Entropy of the five-colouring problem on the honeycomb lattice

The infinite honeycomb lattice has sites A and B in each cell (x,y). The bonds are A–B, A–B(−1,0), A–B(0,−1) and their translates, where a bare letter means cell 0. Each site has one of the colours a, b, c, d, e, and δᵢⱼ is 1 for equal colours and 0 otherwise. The Boltzmann weight has a factor (1 − δᵢⱼ) for each bond. Z sums these weights on a box of N sites with free boundaries. Bound p = lim (ln Z)/N, the entropy per site.

Bounds are rounded outwards (lower ones down, upper ones up). Gaps and percentages come from the printed numbers.

Give the states a, b, c, d, e independent probabilities (1/3, 0, 1/3, 0, 1/3) on A; (0, 1/2, 0, 1/2, 0) on B, which breaks no exclusion. No state has an entropy above p, so p ≥ 0.8958.

Order the sites by y, then x, then letter, and write the weight as a product of one factor W per site, which depends on that site and on a few earlier ones, its shield. Summing over the last site turns its W into a number R(shield), and so on backwards, so each site multiplies Z by between min R and max R. Moving a positive factor from some sites in one W to their translates in another leaves p unchanged, and can make R more even. Each site is numbered 0, and its shield 1, 2, … is the first k of its list, but always includes those before the semicolon, with which it interacts.
A: B(−1,0), B(0,−1); B(1,−1), B(2,−1), B(3,−1), B(−2,0), B(4,−1)
B: A; B(1,−1), B(−1,0), B(2,−1), B(3,−1), B(−2,0), B(4,−1)
Shield states are listed up to permuting the colours. States that break an exclusion within the shield cannot occur, and are left out.

With nothing moved, only the sites that interact with site 0 matter.
A: W = (1 − δ₀₁)(1 − δ₀₂), so R(aa) = 4, R(ab) = 3.
B: W = (1 − δ₀₁), and R = 4 always.
Hence 3 × 4 ≤ e^(2p) ≤ 4 × 4, and 1.242 ≤ p ≤ 1.387.

At k = 2, move factors from 1,2 of A to 0,2 of B.
A: W = (1 − δ₀₁)(1 − δ₀₂) · (3/4)^δ₁₂, and R = 4×3/4 = 3 always.
B: W = (1 − δ₀₁) · (4/3)^δ₀₂, so R(aa) = 4, R(ab) = 4/3 + 3 = 13/3.
Hence 3 × 4 ≤ e^(2p) ≤ 3 × 13/3, and 1.242 ≤ p ≤ 1.283.

At k = 3, move factors from 1,2 of A to 0,2 of B and 1,2 of B to 0,3 of A.
A: W = (1 − δ₀₁)(1 − δ₀₂) · (3/4)^δ₁₂ · (12/13)^δ₀₃, so R(aaa) = R(aba) = R(abb) = 4×3/4 = 3, R(aab) = 9/13 + 3×3/4 = 153/52, R(abc) = 12/13 + 2 = 38/13.
B: With the exclusion already obeyed on 1–3, W = (1 − δ₀₁) · (4/3)^δ₀₂ · (13/12)^δ₁₂, and R = 4×13/12 = 13/3 always.
Hence 38/13 × 13/3 ≤ e^(2p) ≤ 3 × 13/3, and 1.269 ≤ p ≤ 1.283.

At k = 4, move factors from 1,2 of A to 0,2 of B; 1,3 of A to 0,4 of B; 2,3 of A to 3,0 of B and 1,2 of B to 0,3 of A.
A: W = (1 − δ₀₁)(1 − δ₀₂) · (49/65)^δ₁₂ · (65/66)^(δ₁₃ + δ₂₃) · (37/40)^δ₀₃, so R(aaaa) = R(aaab) = 4×0.73118 ≈ 2.9247, R(aaba) = R(aabb) = R(aabc) = 0.697308 + 3×0.753846 ≈ 2.9588, R(abca) = R(abcb) = R(abcc) = R(abcd) = 0.9250 + 2 = 2.9250, and otherwise R = 2.9545.
B: With the exclusion already obeyed on 1–3, W = (1 − δ₀₁) · (65/49)^δ₀₂ · (66/65)^(δ₀₃ + δ₀₄) · (40/37)^δ₁₂, so R(aaba) = 1.0977 + 3×1.0811 = 4.3410, R(aabb) = 4.3578, R(aabc) = 4.3576, R(abba) = 4.3469, R(abbb) = 1.3677 + 3 = 4.3677, R(abbc) = R(abcb) = 4.3623, R(abca) = 4.3419, R(abcc) = 4.3575, R(abcd) = 4.3573.
Hence, rounding outwards, 2.9247 × 4.3409 ≤ e^(2p) ≤ 2.9589 × 4.3677, and 1.2706 ≤ p ≤ 1.2796.

Next, arbitrary moved factors are optimized for each side separately, the lower one by a local search. The upper bound is then the Markov entropy decomposition, which replaces the entropy per site by that of a site given its shield. Gaps are relative to Δ ≈ 1.28, the midpoint of the best bounds.
k | shield states | p ≥ | p ≤ | gap/Δ | time
1 | 3 | 1.242 | 1.387 | 11% | 0.2 s
2 | 4 | 1.244 | 1.283 | 3.0% | 0.2 s
3 | 8 | 1.2728 | 1.2825 | 0.76% | 0.2 s
4 | 25 | 1.27488 | 1.27574 | 0.067% | 0.3 s
5 | 89 | 1.27504 | 1.27569 | 0.051% | 0.6 s
6 | 352 | 1.275185 | 1.275250 | 0.0051% | 8 s
7 | 1,508 | 1.275198 | 1.275244 | 0.0036% | 2 s

Adding B(2,−1) for A and B(2,−1) for B at k = 4 divides the gap by 11, while adding B(3,−1) for A and B(3,−1) for B at k = 5 removes 24% of it. The Bethe approximation, 1.27472, lies 0.037% of Δ below the best lower bound. At k = 6, the upper bound is 1.387 with nothing moved, no better with one-site factors, 1.27654 with pairs, 1.275319 with triples and 1.275250 with four-site factors, as with all factors.